Which importance score picks the best cubic operators

Example 1: H₆⁻ as a flat ring with equal angles and spacing 1.25 Å (doublet), in cc-pVDZ

H₆⁻, as a flat ring with equal angles and spacing 1.25 Å. Its nuclei are fixed at these points, in Å:
H1 1.25 0 0
H2 0.625 1.083 0
H3 −0.625 1.083 0
H4 −1.25 0 0
H5 −0.625 −1.083 0
H6 0.625 −1.083 0
We keep all 7 electrons in 30 localized ROHF/cc-pVDZ orbitals of the doublet. Filled in Hartree–Fock: 1 = σ(H1–H2–H3), 2 = σ(H1–H6–H5), 3 = σ(H3–H4–H5). Half filled: 4 = s(H2) − s(H3) + s(H5) − s(H6). Empty: 5 = σ*(H2–H1–H6), 6 = σ*(H3–H4–H5). Outer (empty, and beyond the valence shells): 7–10 = s, px, py, pz on H1; 11–14 = s, px, py, pz on H2; 15–18 = s, px, py, pz on H3; 19–22 = s, px, py, pz on H4; 23–26 = s, px, py, pz on H5; 27–30 = s, px, py, pz on H6.

H is the Hamiltonian in these orbitals, defined by its integrals rounded to doubles, and E₀ is its lowest doublet energy, in this finite basis and not the continuum. Energies are in millihartree, measured from the Hartree–Fock energy, rounded to −3.09917 hartree. Hartree–Fock means the solution that our iterations reach, which need not be the lowest. Bounds are proved, rounding errors included, and other numbers are only computed. The bounds are rounded outwards, and the windows between them come from the printed numbers. A solve can stop short of its optimum, usually by under 0.1 millihartree, so two solves of the same program can differ slightly.

A lower bound L comes from a semidefinite program that writes H − L as a sum of squares, plus terms that vanish at this electron number and spin. The P, Q and G conditions supply the squares O†O in which O is a sum of terms a_p a_q (P), of terms a†_p a†_q (Q), or of terms a†_p a_q and a constant (G). The T2′ condition supplies (C + u)†(C + u) + (C + v)(C + v)†, whose three-body parts cancel. Here C is a sum of cubic terms a†_p a_q a_r, and u and v are sums of single annihilators. We take the state with S_z = S, and use the terms of T2′ that change S_z by ½. The dual program minimizes the energy over one- and two-electron density matrices that give the vanishing terms a zero mean and no allowed square a negative one. No real state need have these relaxed density matrices. A square's mean is a quadratic form in its coefficients, so each condition says that this form's matrix has no negative eigenvalue. To write it, we normal-order the terms with respect to Hartree–Fock, and count distinct products of spin-orbital operators as orthonormal.

An upper bound comes from a trial state, for which we try two or more choices of orbitals and starting point, suggested by a rough solve with T2′, and keep the most promising. Apart from the bound, we compute the state's second-order perturbation correction, from a random sample of its terms if there are too many to sum.

A selected-CI trial state of about 500,000 determinants in natural orbitals gives E₀ ≤ −149.2, and second-order perturbation theory would lower its energy by 0.04. P, Q and G give E₀ ≥ −177.0, so the window between the bounds is 27.8 wide.

The whole T2′ matrix has rows for 30³ = 27000 index triples pqr. It gives E₀ ≥ −151.8, a window of 2.6. We now start from no triples, and add them in batches. In each round every score below proposes the remaining triples that it ranks highest, we solve with each proposal, and we keep the one that gains most. The batches' sizes are drawn at random, first as 2% to 4% of all triples and then as 45% to 90% of those that we have, and rounded to one figure. We stop once we have 97% of the whole matrix's gain, or when the next batch, before rounding, would take us past 70% of its triples. The triples pqr and prq go together, with the larger of their scores. We work out the scores with energies in hartree, and add 10⁻⁷ d_p d_q d_r to break ties. Here d_p is how far the trial state's occupation of p lies from Hartree–Fock's, plus 1 if p is half filled, and Γ_ps,qr = Σ_στ ⟨a†_pσ a†_sτ a_rτ a_qσ⟩ is the two-electron density matrix.
- least change: the least of d_p, d_q and d_r.
- median change: the median of d_p, d_q and d_r.
- occupied indices: how many of p, q and r are occupied in Hartree–Fock.
- occupied annihilators: how many of q and r are occupied in Hartree–Fock.
- relaxed Γ: the sum of Γ_ps,qr² over s in the present relaxed density matrices, for p and s different from q and r.
- eigenvectors: the squared coefficient of the triple in the ten lowest eigenvectors of the whole T2′ matrix at the present relaxed density matrices, each weighted by the size of its eigenvalue, and averaged over pqr and prq.
- random: a random number.

In order of the orbitals, d = 0.065, 0.065, 0.058, 1.927, 0.457, 0.457, 0.047, 0.003, 0.002, 0.002, 0.017, 0.003, 0.003, 0.001, 0.017, 0.003, 0.003, 0.001, 0.047, 0.003, 0.002, 0.002, 0.017, 0.003, 0.003, 0.001, 0.017, 0.003, 0.003, 0.001.

Before trying a change, we find the lowest and the fifth-lowest eigenvalue of the enlarged T2′ matrix at the present relaxed density matrices, in thousandths. A negative eigenvalue is a violation, and any above −0.05 is shown as 0. For each proposal we also give its two highest triples, and its commonest patterns. A pattern such as e†ff says that p is an empty valence orbital and q and r are filled, and h is half filled, and o is outer.

Round 1, with a batch of at most 900 triples.
score | highest triples | patterns | lowest eigenvalue | fifth
least change | (4,4,4) (4,5,4) | f†fo 8.0% | −23.4 | −18.2
median change | (4,4,4) (4,5,4) | e†eo 21%, h†eo 11%, e†ho 11% | −16.6 | −12.3
occupied indices | (4,4,4) (1,4,4) | f†fo 18%, f†ho 16%, h†fo 16% | −17.4 | −13.0
occupied annihilators | (4,4,4) (5,4,4) | o†ff 24%, o†fh 16% | −22.0 | −15.0
relaxed Γ | (6,3,3) (3,6,6) | f†oo 24%, o†ff 19%, f†eo 16% | −21.0 | −12.2
eigenvectors | (6,4,4) (5,4,4) | f†fo 12% | −27.2 | −19.9
random | (15,27,19) (21,26,16) | o†oo 48%, o†fo 14%, o†eo 11% | 0 | 0
Gains (here and below, from the unrounded bounds), largest first: eigenvectors 8.2, occupied annihilators 7.6, relaxed Γ 6.8, least change 6.3, occupied indices 4.4, median change 2.9, random 0.00.
The best proposal makes 900 triples and gives E₀ ≥ −168.8, a window of 19.6.

Round 2, with a batch of at most 800 triples.
score | highest triples | patterns | lowest eigenvalue | fifth
least change | (4,7,6) (7,5,5) | o†fo 22%, o†oo 17%, o†eo 15% | −1.9 | −1.4
median change | (4,20,4) (20,4,4) | e†eo 18%, f†eo 11% | −2.3 | −1.8
occupied indices | (4,20,4) (20,4,4) | f†fo 33%, o†ff 23%, o†fh 15% | −3.4 | −1.9
occupied annihilators | (20,4,4) (8,4,4) | o†ff 26%, o†ho 20%, o†fh 14% | −3.4 | −2.0
relaxed Γ | (19,3,3) (20,3,3) | f†oo 31%, o†ff 24%, f†eo 20% | −6.5 | −4.7
eigenvectors | (23,23,1) (15,15,2) | o†fo 20%, e†fo 16%, o†eo 11% | −4.0 | −2.8
random | (9,11,9) (30,20,19) | o†oo 52%, o†fo 14% | −0.8 | −0.5
Gains, largest first: relaxed Γ 8.1, eigenvectors 5.1, occupied annihilators 4.9, occupied indices 4.7, median change 2.2, least change 1.7, random 0.85.
The best proposal makes 1699 triples and gives E₀ ≥ −160.6, a window of 11.4.

Round 3, with a batch of at most 1000 triples.
score | highest triples | patterns | lowest eigenvalue | fifth
least change | (7,5,5) (7,4,3) | o†fo 24%, o†oo 23%, o†eo 17% | −0.9 | −0.7
median change | (4,20,4) (20,4,4) | e†fo 14%, e†eo 14%, f†fo 13% | −1.0 | −0.6
occupied indices | (4,20,4) (20,4,4) | f†fo 32%, o†ho 18% | −0.9 | −0.4
occupied annihilators | (20,4,4) (8,4,4) | o†ho 40%, e†fo 12%, o†fe 11% | −1.0 | −0.7
relaxed Γ | (7,4,3) (8,6,2) | f†oo 46%, o†fe 14%, e†oo 12% | −1.7 | −1.0
eigenvectors | (19,19,4) (7,7,4) | o†fo 24%, o†eo 23%, o†ho 21% | −1.8 | −1.3
random | (14,13,12) (7,26,2) | o†oo 54%, o†fo 13% | −0.4 | −0.3
Gains, largest first: eigenvectors 4.4, relaxed Γ 3.1, occupied annihilators 2.6, median change 2.4, least change 1.1, occupied indices 1.1, random 0.76.
The best proposal makes 2699 triples and gives E₀ ≥ −156.3, a window of 7.1.

Round 4, with a batch of at most 2000 triples.
score | highest triples | patterns | lowest eigenvalue | fifth
least change | (7,5,5) (7,4,3) | o†oo 36%, o†fo 20%, o†eo 12% | −0.4 | −0.3
median change | (4,20,4) (20,4,4) | f†fo 16%, o†fo 13% | −0.6 | −0.4
occupied indices | (4,20,4) (20,4,4) | o†ho 22%, f†fo 16%, h†oo 14% | −0.6 | −0.4
occupied annihilators | (20,4,4) (21,4,4) | o†ho 39%, o†fo 22%, f†fo 12% | −0.7 | −0.4
relaxed Γ | (7,4,3) (3,23,15) | f†oo 36%, e†oo 17% | −0.8 | −0.6
eigenvectors | (7,5,5) (19,6,6) | o†fo 44%, o†eo 22%, o†oo 19% | −0.5 | −0.5
random | (13,21,21) (13,21,14) | o†oo 58%, o†fo 11% | −0.2 | −0.2
Gains, largest first: relaxed Γ 2.8, median change 2.5, occupied indices 2.5, occupied annihilators 2.4, eigenvectors 2.2, least change 1.1, random 0.73.
The best proposal makes 4698 triples and gives E₀ ≥ −153.4, a window of 4.2.

Round 5, with a batch of at most 3000 triples.
score | highest triples | patterns | lowest eigenvalue | fifth
least change | (19,7,5) (7,19,7) | o†oo 50%, o†fo 20%, o†eo 14% | −0.2 | −0.2
median change | (4,20,4) (20,4,4) | o†fo 20%, o†oo 20%, o†eo 16% | −0.2 | −0.2
occupied indices | (4,20,4) (20,4,4) | o†fo 33%, o†ho 31%, h†oo 12% | −0.2 | −0.1
occupied annihilators | (20,4,4) (22,4,4) | o†fo 53%, o†ho 31% | −0.2 | −0.2
relaxed Γ | (22,6,1) (22,5,1) | o†fo 33%, o†oo 22%, o†eo 16% | −0.3 | −0.2
eigenvectors | (26,22,1) (10,14,3) | o†fo 39%, o†oo 29%, o†eo 20% | −0.4 | −0.3
random | (18,26,12) (21,23,10) | o†oo 61%, o†fo 14% | −0.1 | −0.1
Gains, largest first: eigenvectors 0.99, relaxed Γ 0.75, occupied annihilators 0.61, median change 0.56, occupied indices 0.55, least change 0.51, random 0.32.
The best proposal makes 7697 triples and gives E₀ ≥ −152.4, a window of 3.2.

So 29% of the triples gain 24.6 of the possible 25.2, or 98%.

Example 2: the germyl radical with its Ge–H4 bond stretched to 1.80 Å, in 6-31G

The definitions and methods carry over from above, with every symbol now referring to this example.

The germyl radical (GeH₃, SMILES [GeH3]), with its Ge–H4 bond stretched from 1.54 to 1.80 Å. Its nuclei are fixed at these points, in Å:
Ge −0.015 0.059 0
H2 −0.607 −0.702 1.202
H3 −0.607 −0.702 −1.202
H4 1.701 −0.484 0
We keep 7 electrons in 19 localized ROHF/6-31G orbitals of the doublet, and freeze 28 core electrons. Filled in Hartree–Fock: 1 = σ(Ge–H2), 2 = σ(Ge–H3), 3 = σ(Ge–H4). Half filled: 4 = sp(Ge). Empty: 5 = σ*(Ge–H2), 6 = σ*(Ge–H3), 7 = σ*(Ge–H4). Outer (empty, and beyond the valence shells): 8–16 = s, px, py, pz, dxy, dyz, dz², dxz, dx²−y² on Ge; 17 = s on H2; 18 = s on H3; 19 = s on H4.

Energies are in millihartree, measured from the Hartree–Fock energy, rounded to −2076.68859 hartree.

A selected-CI trial state of about 100,000 determinants in natural orbitals gives E₀ ≤ −74.88, and second-order perturbation theory would lower its energy by 0.02. P, Q and G give E₀ ≥ −89.63, so the window between the bounds is 14.75 wide.

The whole T2′ matrix has rows for 19³ = 6859 index triples pqr. It gives E₀ ≥ −75.19, a window of 0.31. We now start from no triples, and add them in batches.
- product: d_p d_q d_r.
- amplitudes: the sum over s of the squared first-order amplitude (pq|sr)/(|f_p − f_q| + |f_s − f_r|), with f the diagonal of the spin-averaged Fock matrix, when q and r are occupied and p and s empty or the reverse.
- discrepancy: the sum over s of the squared difference between the present relaxed Γ_ps,qr and the trial state's.
- weighted eigenvectors: the triple's diagonal element in the whole T2′ matrix at the present relaxed density matrices, times its squared coefficient in the ten lowest eigenvectors, each weighted by the size of its eigenvalue, and averaged over pqr and prq.

In order of the orbitals, d = 0.035, 0.035, 0.055, 1.000, 0.028, 0.028, 0.048, 0.003, 0.003, 0.004, 0.003, 0.000, 0.000, 0.000, 0.000, 0.000, 0.002, 0.002, 0.002.

Round 1, with a batch of at most 200 triples.
score | highest triples | patterns | lowest eigenvalue | fifth
least change | (4,4,4) (3,4,4) | f†fe 15%, f†ff 14%, e†fe 10% | −14.9 | −13.4
product | (4,4,4) (4,4,3) | h†ho 11% | −6.3 | −4.3
occupied annihilators | (4,4,4) (3,4,4) | o†fh 28%, f†ff 14%, e†ff 14% | −11.1 | −8.4
amplitudes | (3,7,7) (7,3,3) | f†eo 15%, o†fh 14%, f†ee 14% | −9.7 | −4.4
discrepancy | (7,2,1) (7,3,2) | f†ee 14%, e†ff 14% | −18.2 | −14.0
weighted eigenvectors | (7,3,3) (3,7,7) | f†ee 14%, e†ff 14%, f†fe 11% | −17.6 | −13.8
random | (8,5,3) (9,13,7) | o†oo 26%, o†eo 14% | 0 | 0
Gains (here and below, from the unrounded bounds), largest first: discrepancy 6.2, weighted eigenvectors 5.7, occupied annihilators 5.5, least change 3.0, amplitudes 1.9, product 0.96, random 0.00.
The best proposal makes 200 triples and gives E₀ ≥ −83.43, a window of 8.55.

Round 2, with a batch of at most 200 triples.
score | highest triples | patterns | lowest eigenvalue | fifth
least change | (4,4,4) (3,4,4) | e†fe 25%, f†fe 18% | −5.5 | −3.3
product | (4,4,4) (3,4,4) | f†ho 13%, h†fo 13%, h†ho 12% | −4.0 | −1.7
occupied annihilators | (4,4,4) (3,4,4) | o†ff 50%, o†fh 33% | −2.4 | −2.0
amplitudes | (10,4,4) (7,4,4) | f†oo 27%, f†eo 23%, h†eo 13% | −4.4 | −2.5
discrepancy | (11,3,2) (11,3,1) | f†eo 41%, o†ff 19%, f†oo 10% | −5.0 | −2.0
weighted eigenvectors | (1,3,3) (2,3,3) | f†eo 25%, f†fe 14%, e†fe 13% | −7.7 | −4.0
random | (19,18,1) (6,12,10) | o†oo 24%, o†eo 18%, o†fo 13% | −1.3 | −0.5
Gains, largest first: weighted eigenvectors 2.6, occupied annihilators 2.6, amplitudes 2.4, discrepancy 2.1, least change 1.9, product 1.4, random 0.38.
The best proposal makes 399 triples and gives E₀ ≥ −80.81, a window of 5.93.

Round 3, with a batch of at most 300 triples.
score | highest triples | patterns | lowest eigenvalue | fifth
least change | (7,4,4) (7,7,7) | f†fo 11% | −1.7 | −1.1
product | (7,4,4) (6,4,4) | h†fo 14%, e†ho 14%, o†he 14% | −2.1 | −1.0
occupied annihilators | (7,4,4) (6,4,4) | o†ff 32%, o†fh 22% | −1.6 | −1.2
amplitudes | (10,4,4) (7,4,4) | f†eo 25%, f†oo 18%, o†ff 17% | −2.1 | −1.4
discrepancy | (8,2,1) (11,2,1) | f†eo 25%, f†oo 19%, o†ff 18% | −2.3 | −1.5
weighted eigenvectors | (3,19,7) (6,6,4) | f†eo 21%, f†oo 15% | −3.2 | −2.0
random | (19,19,12) (2,12,3) | o†oo 26%, o†eo 19%, o†fo 13% | −0.5 | −0.3
Gains, largest first: occupied annihilators 2.6, amplitudes 2.3, weighted eigenvectors 2.3, discrepancy 2.2, product 1.3, least change 1.1, random 0.42.
The best proposal makes 699 triples and gives E₀ ≥ −78.25, a window of 3.37.

Round 4, with a batch of at most 400 triples.
score | highest triples | patterns | lowest eigenvalue | fifth
least change | (7,7,7) (6,7,3) | f†fo 14%, e†fo 12%, e†eo 12% | −1.3 | −0.8
product | (4,11,7) (4,17,7) | o†ho 18% | −1.4 | −0.7
occupied annihilators | (11,5,4) (6,9,4) | o†ho 24%, f†fo 12%, f†ho 12% | −1.0 | −0.7
amplitudes | (4,10,10) (4,8,8) | f†eo 40%, f†oo 32%, h†oo 15% | −1.8 | −1.0
discrepancy | (3,9,5) (3,9,6) | f†oo 27%, f†fo 19%, f†eo 19% | −1.8 | −1.1
weighted eigenvectors | (6,7,7) (7,7,7) | f†eo 22%, e†eo 13%, f†oo 10% | −2.2 | −1.3
random | (7,19,2) (12,18,3) | o†oo 30%, o†fo 15%, o†eo 13% | −0.3 | −0.2
Gains, largest first: weighted eigenvectors 1.5, discrepancy 1.3, occupied annihilators 1.0, least change 0.99, product 0.97, amplitudes 0.91, random 0.24.
The best proposal makes 1098 triples and gives E₀ ≥ −76.77, a window of 1.89.

Round 5, with a batch of at most 800 triples.
score | highest triples | patterns | lowest eigenvalue | fifth
least change | (10,10,4) (3,10,3) | o†fo 17%, o†eo 17% | −0.6 | −0.5
product | (11,5,4) (6,9,4) | o†ho 14%, f†fo 14%, e†fo 11% | −0.5 | −0.3
occupied annihilators | (11,5,4) (6,9,4) | o†ho 26%, f†fo 15%, e†fo 12% | −0.5 | −0.4
amplitudes | (4,9,9) (4,19,19) | f†oo 46%, h†oo 16%, f†eo 10% | −0.5 | −0.3
discrepancy | (2,10,8) (1,10,8) | f†oo 28%, o†fe 16% | −0.7 | −0.5
weighted eigenvectors | (7,19,3) (5,17,1) | o†fo 17%, o†eo 12%, e†fo 11% | −0.9 | −0.7
random | (9,10,8) (19,15,11) | o†oo 30%, o†fo 16%, o†eo 14% | −0.3 | −0.2
Gains, largest first: weighted eigenvectors 1.1, discrepancy 0.93, occupied annihilators 0.76, product 0.75, least change 0.69, amplitudes 0.52, random 0.36.
The best proposal makes 1898 triples and gives E₀ ≥ −75.69, a window of 0.81.

Round 6, with a batch of at most 900 triples.
score | highest triples | patterns | lowest eigenvalue | fifth
least change | (2,10,3) (3,10,2) | o†oo 24%, o†eo 17%, o†fo 14% | −0.1 | −0.1
product | (4,19,2) (4,19,1) | o†ho 24%, f†fo 12% | −0.1 | −0.1
occupied annihilators | (4,19,2) (4,19,1) | o†ho 25%, o†fo 21%, f†fo 17% | −0.1 | −0.1
amplitudes | (4,16,16) (4,12,12) | f†oo 31%, o†ho 14%, h†oo 12% | −0.1 | −0.1
discrepancy | (7,15,14) (15,7,1) | f†oo 29%, e†oo 15%, o†fe 13% | −0.1 | −0.1
weighted eigenvectors | (15,7,7) (3,15,7) | o†fo 17%, f†oo 15% | −0.2 | −0.1
random | (13,17,7) (10,19,8) | o†oo 34%, o†fo 17%, o†eo 15% | −0.1 | 0
Gains, largest first: occupied annihilators 0.29, weighted eigenvectors 0.29, discrepancy 0.28, product 0.20, amplitudes 0.20, least change 0.13, random 0.13.
The best proposal makes 2798 triples and gives E₀ ≥ −75.40, a window of 0.52.

So 41% of the triples gain 14.23 of the possible 14.44, or 99%.

Example 3: NaSi⁻ at 3.00 Å (triplet), in cc-pVDZ

The definitions and methods carry over from above, with every symbol now referring to this example.

NaSi⁻, with its nuclei 3.00 Å apart along z. We keep 6 electrons in 26 localized ROHF/cc-pVDZ orbitals of the triplet, and freeze 20 core electrons. Filled in Hartree–Fock: 1 = σ(Na–Si), 2 = s(Si). Half filled: 3 = px(Si), 4 = py(Si). Empty: 5 = px(Na), 6 = py(Na), 7 = pz(Na), 8 = σ*(Na–Si). Outer (empty, and beyond the valence shells): 9–17 = s, px, py, pz, dxy, dyz, dz², dxz, dx²−y² on Na; 18–26 = s, px, py, pz, dxy, dyz, dz², dxz, dx²−y² on Si.

H is the Hamiltonian in these orbitals, defined by its integrals rounded to doubles, and E₀ is its lowest triplet energy, in this finite basis and not the continuum. Energies are in millihartree, measured from the Hartree–Fock energy, rounded to −450.71497 hartree.

A selected-CI trial state of about 370,000 determinants in natural orbitals gives E₀ ≤ −130.0, and second-order perturbation theory would lower its energy by less than 0.01. P, Q and G give E₀ ≥ −148.6, so the window between the bounds is 18.6 wide.

The whole T2′ matrix has rows for 26³ = 17576 index triples pqr. It gives E₀ ≥ −131.3, a window of 1.3. We now start from no triples, and add them in batches.
- median change: the median of d_p, d_q and d_r.
- product: d_p d_q d_r.
- occupied indices: how many of p, q and r are occupied in Hartree–Fock.
- exchange: the exchange integral (pq|qp) times d_r.
- relaxed Γ: the sum of Γ_ps,qr² over s in the present relaxed density matrices, for p and s different from q and r.
- eigenvectors: the squared coefficient of the triple in the ten lowest eigenvectors of the whole T2′ matrix at the present relaxed density matrices, each weighted by the size of its eigenvalue, and averaged over pqr and prq.

In order of the orbitals, d = 0.501, 0.102, 1.019, 1.019, 0.015, 0.015, 0.140, 0.361, 0.014, 0.002, 0.002, 0.003, 0.001, 0.003, 0.001, 0.003, 0.001, 0.005, 0.006, 0.006, 0.007, 0.011, 0.011, 0.012, 0.011, 0.011.

Round 1, with a batch of at most 400 triples.
score | highest triples | patterns | lowest eigenvalue | fifth
median change | (4,4,4) (3,4,4) | h†ho 36%, o†hh 18% | −2.7 | 0
product | (4,4,4) (3,4,4) | h†ho 18% | −8.5 | −3.4
occupied indices | (4,4,4) (3,4,4) | h†ho 20%, o†hh 10% | −10.6 | −3.2
occupied annihilators | (4,4,4) (3,4,4) | o†fh 36%, o†hh 18%, o†ff 14% | −4.8 | −3.6
exchange | (24,24,4) (24,24,3) | o†ho 22%, o†eo 13%, o†fo 12% | −5.0 | −0.9
relaxed Γ | (8,1,1) (1,8,8) | o†fh 15% | −10.3 | −4.9
eigenvectors | (2,1,1) (2,2,1) | f†fo 6.0%, e†fe 6.0%, e†ho 6.0% | −33.9 | −13.6
Gains (here and below, from the unrounded bounds), largest first: eigenvectors 4.8, occupied annihilators 1.6, relaxed Γ 1.1, occupied indices 0.67, product 0.45, exchange 0.17, median change 0.04.
The best proposal makes 400 triples and gives E₀ ≥ −143.9, a window of 13.9.

Round 2, with a batch of at most 200 triples.
score | highest triples | patterns | lowest eigenvalue | fifth
median change | (4,4,4) (3,4,4) | h†ho 48%, o†hh 24%, h†he 12% | −0.5 | −0.1
product | (4,4,4) (3,4,4) | h†ho 18%, h†he 12% | −0.1 | 0
occupied indices | (4,4,4) (3,4,4) | h†ho 20%, h†he 12%, f†he 10% | −0.2 | −0.1
occupied annihilators | (4,4,4) (3,4,4) | o†hh 29%, o†fh 26%, e†fh 12% | −1.1 | −0.4
exchange | (24,24,4) (24,24,3) | o†ho 36%, o†fo 13%, o†eo 13% | −1.0 | −0.3
relaxed Γ | (8,3,1) (8,4,1) | o†fh 18%, o†ff 14% | −4.0 | −1.8
eigenvectors | (1,8,4) (1,8,3) | e†he 13%, o†ho 10% | −0.6 | −0.1
Gains, largest first: relaxed Γ 2.0, exchange 0.24, occupied annihilators 0.17, eigenvectors 0.14, median change 0.11, occupied indices 0.04, product 0.02.
The best proposal makes 599 triples and gives E₀ ≥ −141.9, a window of 11.9.

Round 3, with a batch of at most 400 triples.
score | highest triples | patterns | lowest eigenvalue | fifth
median change | (4,4,4) (3,4,4) | h†ho 33%, o†hh 14%, f†ho 10% | −2.9 | −1.0
product | (4,4,4) (3,4,4) | h†ho 19% | −3.6 | −1.5
occupied indices | (4,4,4) (3,4,4) | h†ho 29%, o†hh 12%, f†ho 10% | −2.9 | −1.1
occupied annihilators | (4,4,4) (3,4,4) | o†fh 25%, h†ho 15%, o†hh 14% | −3.9 | −1.8
exchange | (24,24,4) (24,24,3) | o†ho 22%, o†eo 14%, e†ho 12% | −2.3 | −1.2
relaxed Γ | (2,18,7) (9,4,1) | f†oo 20%, f†eo 18%, o†fh 12% | −7.2 | −3.6
eigenvectors | (4,4,4) (3,3,3) | e†ho 12% | −4.1 | −1.2
Gains, largest first: relaxed Γ 3.1, occupied annihilators 2.2, exchange 1.6, product 1.3, eigenvectors 1.2, occupied indices 0.96, median change 0.90.
The best proposal makes 999 triples and gives E₀ ≥ −138.9, a window of 8.9.

Round 4, with a batch of at most 500 triples.
score | highest triples | patterns | lowest eigenvalue | fifth
median change | (4,4,4) (3,4,4) | h†ho 26%, h†fo 13%, f†ho 12% | −1.7 | −1.1
product | (4,4,4) (3,4,4) | h†ho 22% | −2.7 | −1.5
occupied indices | (4,4,4) (3,4,4) | h†ho 26%, h†fo 17%, f†ho 15% | −1.7 | −1.1
occupied annihilators | (4,4,4) (3,4,4) | h†ho 20%, o†fh 11%, o†hh 10% | −2.9 | −1.6
exchange | (24,24,4) (24,24,3) | o†ho 29%, e†ho 12%, o†he 11% | −2.0 | −1.2
relaxed Γ | (4,22,16) (3,22,14) | f†oo 16%, f†eo 15%, h†oo 12% | −3.0 | −1.8
eigenvectors | (3,4,4) (4,3,3) | o†ho 11% | −3.3 | −2.1
Gains, largest first: occupied annihilators 2.0, eigenvectors 2.0, exchange 1.9, relaxed Γ 1.8, product 1.5, median change 1.2, occupied indices 1.2.
The best proposal makes 1499 triples and gives E₀ ≥ −136.8, a window of 6.8.

Round 5, with a batch of at most 1000 triples.
score | highest triples | patterns | lowest eigenvalue | fifth
median change | (4,15,4) (4,13,4) | e†eo 14%, h†eo 11%, o†he 10% | −2.4 | −1.1
product | (4,8,8) (3,8,8) | h†eo 14%, o†he 13%, e†ho 12% | −2.3 | −1.7
occupied indices | (3,10,4) (4,10,3) | h†eo 14%, o†he 13%, e†ho 12% | −2.3 | −1.5
occupied annihilators | (3,10,4) (4,10,3) | o†he 16%, e†ho 16%, o†ho 15% | −2.3 | −1.7
exchange | (24,24,4) (24,24,3) | o†ho 42%, o†fo 11%, e†ho 10% | −2.0 | −1.4
relaxed Γ | (1,16,8) (1,14,8) | f†oo 18%, f†eo 11%, h†oo 11% | −3.8 | −1.5
eigenvectors | (6,6,3) (5,5,4) | o†ho 13%, o†oo 12%, o†eo 11% | −3.9 | −1.9
Gains, largest first: eigenvectors 2.6, exchange 2.3, occupied annihilators 2.0, product 1.9, relaxed Γ 1.8, median change 1.7, occupied indices 1.7.
The best proposal makes 2498 triples and gives E₀ ≥ −134.2, a window of 4.2.

Round 6, with a batch of at most 2000 triples.
score | highest triples | patterns | lowest eigenvalue | fifth
median change | (4,15,4) (4,13,4) | e†eo 19%, h†eo 12%, o†fe 10% | −1.2 | −0.8
product | (4,8,7) (3,8,7) | o†ho 17% | −1.2 | −0.7
occupied indices | (3,10,4) (4,10,3) | o†ho 22%, h†oo 12%, h†eo 10% | −1.2 | −0.7
occupied annihilators | (3,10,4) (4,10,3) | o†ho 36%, o†fo 17% | −1.3 | −0.8
exchange | (15,15,4) (15,15,3) | o†ho 30%, o†eo 17%, o†fo 14% | −1.1 | −0.8
relaxed Γ | (1,14,8) (1,16,8) | f†oo 15%, e†oo 15% | −1.9 | −0.8
eigenvectors | (22,20,3) (22,19,4) | o†oo 19%, o†ho 18%, o†eo 16% | −1.9 | −1.0
Gains, largest first: eigenvectors 1.8, exchange 1.6, relaxed Γ 1.6, product 1.5, occupied annihilators 1.5, median change 1.4, occupied indices 1.4.
The best proposal makes 4498 triples and gives E₀ ≥ −132.4, a window of 2.4.

Round 7, with a batch of at most 4000 triples.
score | highest triples | patterns | lowest eigenvalue | fifth
median change | (4,13,4) (3,10,3) | o†eo 17% | −0.4 | −0.3
product | (4,7,7) (3,7,7) | o†ho 17%, h†oo 13%, o†eo 12% | −0.5 | −0.3
occupied indices | (3,10,4) (4,10,3) | o†fo 22%, o†ho 20%, h†oo 15% | −0.6 | −0.4
occupied annihilators | (3,10,4) (4,10,3) | o†fo 22%, o†ho 20%, h†oo 10% | −0.5 | −0.3
exchange | (15,15,4) (15,15,3) | o†eo 22%, o†ho 18%, o†fo 13% | −0.4 | −0.3
relaxed Γ | (1,14,8) (1,16,8) | o†eo 16%, e†oo 13%, o†oo 13% | −0.7 | −0.3
eigenvectors | (10,23,10) (11,25,11) | o†oo 28%, o†eo 25%, o†ho 15% | −0.5 | −0.4
Gains, largest first: relaxed Γ 0.74, product 0.67, occupied indices 0.67, exchange 0.66, occupied annihilators 0.64, median change 0.63, eigenvectors 0.62.
The best proposal makes 8497 triples and gives E₀ ≥ −131.7, a window of 1.7.

So 48% of the triples gain 16.9 of the possible 17.3, or 98%.